Three electrons on a ring with a well

Three electrons (ħ = m = 1) move in the continuum on a ring of circumference 12, with −6 ≤ x ≤ 6, in the potential v(x) = −0.5χ[−0.25, 0.25], where χ is 1 on its interval and 0 elsewhere. They have the softened Coulomb repulsion w(r) = 1/√(r² + 0.0625) along the chord r = (12/π)|sin(πΔx/12)|. E is the lowest doublet without flux. What does a flux Φ of half a quantum do?

Bounds, including those on w and one-electron levels, are rounded outwards (lower ones down, upper ones up). Gaps come from the printed numbers.

The lowest one-electron levels are:
Φ | orbital | free wavenumber | energy to first order in v | certified at least
0 | 1 | 0 | 0 − 0.021 | −0.035
0 | 2, 3 | ±(1/6)π | 0.137 − 0.021 ± 0.021 | 0.097, 0.136
0 | 4, 5 | ±(1/3)π | 0.548 − 0.021 ± 0.020 | 0.509, 0.547
½ | 1, 2 | ±(1/12)π | 0.034 − 0.021 ± 0.021 | −0.021, 0.034
½ | 3, 4 | ±(1/4)π | 0.308 − 0.021 ± 0.020 | 0.268, 0.307
Dropping w gives E ≥ −2 × 0.035 + 0.097 = 0.027, and w ≥ w(12/π) ≥ 0.261 for each of three pairs raises that to 0.810.

A preliminary trial state gives E ≤ 1.3. Bazley's inequality w ≥ P[P(w + c)⁻¹P]⁻¹P − c holds for any projection P and shift c > 0. If P keeps the orbital products with energy under the cutoff 1.3 + 3c, all others stay at or above 1.3, and a finite matrix gives the bound. Projected singly, the pairs in the orbitals (1,1,2), even or odd under exchange, would trade means for harmonic means:
pair | number | ⟨w⟩ | 1/⟨1/(w + 0.3)⟩ − 0.3
(1,1) even | 1 | 0.809 | 0.517
(1,2) odd | 1.5 | 0.642 − 0.319 ≈ 0.323 | 0.310
(1,2) even | 0.5 | 0.642 + 0.319 ≈ 0.961 | 0.597
First order is about 0.027 + 0.809 + 1.5 × 0.323 + 0.5 × 0.961 ≈ 1.801. The cutoff 2.2 keeps 84 doublets and gives 1.282. The best trial state's main configurations in the first eight orbitals have these uncertified weights.
orbitals | energy | in that matrix's lowest state | in the best trial state
(1,1,2) | −2 × 0.035 + 0.097 = 0.027 | 0.5587 | 0.5367
(2,3,3) | 0.097 + 2 × 0.136 = 0.369 | 0.1374 | 0.1411
(1,2,2) | −0.035 + 2 × 0.097 = 0.159 | 0.0973 | 0.0988
(1,2,4) | −0.035 + 0.097 + 0.509 = 0.571 | 0.0797 | 0.0850
(1,3,5) | −0.035 + 0.136 + 0.547 = 0.648 | 0.0613 | 0.0658
(1,3,3) | −0.035 + 2 × 0.136 = 0.237 | 0.0450 | 0.0463
(3,4,5) | 0.136 + 0.509 + 0.547 = 1.192 | 0.0051 | 0.0062
all others | – | 0.0155 | 0.0201

Rayleigh–Ritz gives upper bounds, and gaps are relative to w's effect, 1.26.
c | cutoff | states | lower | upper | gap | time
0.3 | 2.2 | 84 | 1.2824 | 1.2914 | 0.71% | 70 ms
1 | 4.3 | 245 | 1.2861 | 1.2894 | 0.26% | 0.12 s
3 | 10.3 | 922 | 1.28791 | 1.28855 | 0.051% | 0.86 s
At the fixed cutoff 4.3, c = 0.05 gives 1.2838, c = 0.5 gives 1.2852, c = 1 gives 1.2861 and c = 1.1 gives only the omitted states' 4.3 − 3 × 1.1 = 1. Altogether 1.28791 ≤ E ≤ 1.28855.

The same method encloses the other states.
state | bound without w | main orbitals and weight | lower | upper | minus E
lowest quartet at Φ = 0 | 0.198 | (1,2,3), 97% | 1.263857 | 1.263911 | [−0.024693, −0.023999]
lowest doublet at Φ = ½ | −0.008 | (1,1,2), 55% | 1.25686 | 1.25749 | [−0.03169, −0.03042]
lowest quartet at Φ = ½ | 0.281 | (1,2,3), 98% | 1.340440 | 1.340493 | [0.051890, 0.052583]
The flux lowers the ground state by between 0.006367 and 0.007051. The ground state is a quartet at Φ = 0 and a doublet at Φ = ½.

Other repulsions give:
w | ground state at Φ = 0 | at Φ = ½ | shift
0.1/√(r² + 0.0625) | doublet [0.19569, 0.19629] | doublet [0.16335, 0.16395] | [−0.03294, −0.03174]
0.25/√(r² + 0.0625) | doublet [0.4150, 0.4168] | doublet [0.3838, 0.3856] | [−0.0330, −0.0294]
0.5/√(r² + 0.0625) | doublet [0.7301, 0.7324] | doublet [0.6991, 0.7014] | [−0.0333, −0.0287]
1.5/√(r² + 0.0625) | quartet [1.77843, 1.77877] | doublet [1.78118, 1.78192] | [0.00241, 0.00349]